Slowest relaxation of exchange of single quanta between equally spaced levels

N particles react by
A + C ⇌ 2B, k = 2 forward, 12 back
A + D ⇌ B + C, k = 3 forward, 6 back
A + E ⇌ B + D, k = 9 forward, 6 back
B + D ⇌ 2C, k = 9 forward, 3 back
B + E ⇌ C + D, k = 27 forward, 3 back
C + E ⇌ 2D, k = 6 forward, 2 back
at rates k·nn′/N, or k·n(n − 1)/N for like reactants. Bound the master equation's least nonzero decay rate Δ, over all compositions, as N → ∞.

All bounds are rounded outwards (lower ones down, upper ones up).

Write dp/dt = −Hp/N. Detailed balance holds at A:B:C:D:E = 2:1:3:3:1, so H is similar to a sum of positive terms hᵢⱼ, one for each pair of particles. It conserves n(B) + 2n(C) + 3n(D) + 4n(E). Two particles: H = [[2,−24], [−2,24]] on AC,BB; H = [[3,−6], [−3,6]] on AD,BC; H = [[9,−6,0], [−9,15,−6], [0,−9,6]] on AE,BD,CC; H = [[27,−3], [−27,3]] on BE,CD; H = [[6,−4], [−6,4]] on CE,DD; and H = 0 on any other pair. So a pair term has norm 30.

Upper bounds. The fractions obey a′ = −2ac − 3ad − 9ae + 12b² + 6bc + 6bd, b′ = 4ac + 3ad + 9ae − 24b² − 6bc − 15bd − 27be + 3c² + 3cd, c′ = −2ac + 3ad + 12b² − 6bc + 18bd + 27be − 6c² − 3cd − 6ce + 2d², d′ = −3ad + 9ae + 6bc − 15bd + 27be + 3c² − 3cd + 12ce − 4d², e′ = −9ae + 6bd − 27be + 3cd − 6ce + 2d². Near an equilibrium, linear observables are eigenfunctions up to an error of order 1/√N, so each nonzero eigenvalue x of the linearized dynamics is at least Δ. Among the species present, its matrix is minus the Jacobian. For absent species it is instead minus the rate matrix of one such particle in that background, which counts as lost when a reaction leaves two of them. A search for equilibria with low x gave these examples. By composition A:B:C:D:E,
1:0:0:0:0 has [[0,0,0,0,0], [0,0,0,0,0], [0,0,2,0,0], [0,0,0,3,0], [0,0,0,0,9]], x²(x − 2)(x − 3)(x − 9) = 0, so Δ ≤ 2.
0:0:0:0:1 has [[9,0,0,0,0], [0,27,0,0,0], [0,0,6,0,0], [0,0,0,0,0], [0,0,0,0,0]], x²(x − 6)(x − 9)(x − 27) = 0, so Δ ≤ 6.
2592:216:108:18:1 has [[279,−5940,3888,6480,23328], [−495,11313,−9774,−4860,−17496], [162,−4887,7836,−11412,−5184], [45,−405,−1902,11484,−30456], [9,−81,−48,−1692,29808]]/2935, so Δ ≤ 3.832.
2:1:3:3:1 has [[24,−60,−2,0,18], [−30,138,−29,0,9], [−3,−87,61,−27,−9], [0,0,−27,54,−81], [9,9,−3,−27,63]]/10, x²(25x³ − 850x² + 8793x − 27216) = 0, so Δ ≤ 5.755.
1:1:6:12:8 has [[120,−132,−4,−3,9], [−132,480,−70,−6,18], [−24,−420,164,−51,9], [−36,−72,−102,132,−108], [72,144,12,−72,72]]/28, x²(2744x³ − 94864x² + 901509x − 2500956) = 0, so Δ ≤ 5.146.

Lower bounds. H² sums products of pair terms that coincide (≥ 0), share one particle (T) or are disjoint (R ≥ 0). If T + tR ≥ κH for n particles and some fixed t, averaging over the n-subsets of N particles gives T + tR(n − 3)/(N − 3) ≥ κH(N − 2)/(n − 2). For large N the left side is at most H², so Δ ≥ κ/(n − 2). For n = 3, κ is the least generalized eigenvalue away from the zero mode. On the worst classes of connected states on which H acts:
AAC,ABB: H = [[4,−24], [−4,24]], T = [[8,−48], [−8,48]], κ = 2
AAD,ABC,BBB: H = [[6,−6,0], [−6,8,−72], [0,−2,72]], T = [[18,−30,432], [−30,138,−3888], [12,−108,3456]], κ² − 51κ + 132 = 0, κ = (51 − √2073)/2
AAE,ABD,ACC,BBC: H = [[18,−6,0,0], [−18,18,−6,−12], [0,−9,10,−24], [0,−3,−4,36]], T = [[162,−72,0,72], [−216,162,6,−396], [0,9,56,−372], [54,−99,−62,696]], 11κ³ − 349κ² + 2823κ − 5463 = 0, κ = 2.848
ACE,ADD,BBE,BCD,CCC: H = [[17,−4,−24,−6,0], [−6,10,0,−6,0], [−2,0,78,−3,0], [−9,−6,−54,24,−18], [0,0,0,−9,18]], T = [[168,−32,−1332,−6,0], [−48,66,468,−114,108], [−111,26,4050,−204,54], [−9,−114,−3672,513,−378], [0,54,486,−189,216]], 101κ⁴ − 7980κ³ + 158094κ² − 1010997κ + 1673892 = 0, κ = 2.538
ADE,BCE,BDD,CCD: H = [[12,−6,−12,0], [−3,39,−4,−6], [−9,−6,34,−6], [0,−27,−18,12]], T = [[108,−180,−240,72], [−90,801,−108,−102], [−180,−162,690,−114], [162,−459,−342,144]], 16κ³ − 675κ² + 7479κ − 7749 = 0, κ = 1.153
AEE,BDE,CCE,CDD: H = [[18,−6,0,0], [−18,42,−6,−6], [0,−9,18,−4], [0,−27,−12,10]], T = [[162,−216,0,36], [−648,945,−162,−108], [0,−243,216,−18], [486,−486,−54,90]], 11κ³ − 378κ² + 2592κ + 3645 = 0, κ = −1.192
BEE,CDE,DDD: H = [[54,−3,0], [−54,9,−12], [0,−6,12]], T = [[1458,−99,36], [−1782,165,−132], [324,−66,96]], κ² − 35κ + 198 = 0, κ = (35 − √433)/2
CEE,DDE: H = [[12,−4], [−12,4]], T = [[72,−24], [−72,24]], κ = 6
That proves nothing.
For n = 4, t = 1, κ is the least generalized eigenvalue away from the zero mode. On the worst classes of connected states on which H acts:
AAAC,AABB: H = [[6,−24], [−6,24]], T + R = [[24,−96], [−24,96]], κ = 4
AAAD,AABC,ABBB: H = [[9,−6,0], [−9,10,−72], [0,−4,72]], T + R = [[54,−60,432], [−90,284,−4032], [36,−224,3600]], κ² − 56κ + 276 = 0, κ = 28 − 2√127
ACEE,ADDE,BBEE,BCDE,BDDD,CCCE,CCDD: H = [[32,−4,−24,−6,0,0,0], [−12,19,0,−6,−18,0,0], [−2,0,132,−3,0,0,0], [−18,−6,−108,57,−12,−18,−12], [0,−9,0,−6,57,0,−6], [0,0,0,−9,0,36,−4], [0,0,0,−27,−27,−18,22]], T + R = [[786,−128,−2664,−294,144,0,72], [−384,378,936,−222,−864,108,144], [−222,26,13932,−465,36,54,36], [−882,−222,−16740,2928,−816,−1080,−444], [216,−432,648,−408,2526,216,−276], [0,54,972,−540,216,1080,−84], [486,324,2916,−999,−1242,−378,552]], κ = 4.230
ADEE,BCEE,BDDE,CCDE,CDDD: H = [[21,−6,−12,0,0], [−3,72,−4,−6,0], [−18,−12,61,−6,−9], [0,−54,−18,24,−12], [0,0,−27,−12,21]], T + R = [[378,−360,−672,72,108], [−180,3780,−348,−372,108], [−1008,−1044,2820,−204,−396], [324,−3348,−612,762,−258], [486,972,−1188,−258,438]], κ = 3.765
So Δ ≥ 1.88.

Lower bounds on Δ as n grows. Knabe's version uses only the n-particle gap ε and the pair term's norm, and the other columns are κ/(n − 2):
n | largest matrix | gap ε of H ≥ | Knabe (ε − 30)/(n − 2) | t = 0 | t = 1 | t = 100 | seconds
3 | 5 | 11.31 | none | fails (≈ −1.2) | fails (≈ −1.2) | fails (≈ −1.2) | 0.03
4 | 8 | 14.6 | none | 1.62 | 1.88 | 2 | 0.1
5 | 12 | 17.4 | none | 2 | 2 | 2 | 0.1
7 | 24 | 22.98 | none | 2 | 2 | 2 | 0.3
10 | 55 | 31.3 | 13/80 | 2 | 2 | 2 | 0.9
15 | 150 | 45.05 | 1.15 | 1.99999 | 1.99999 | 1.99999 | 2

So Δ = 2 exactly. A worst state (uncertified) at n = 15, t = 100 has mean composition 90:6:4:≈0:≈0%, against 100:0:0:0:0% for the best equilibrium above.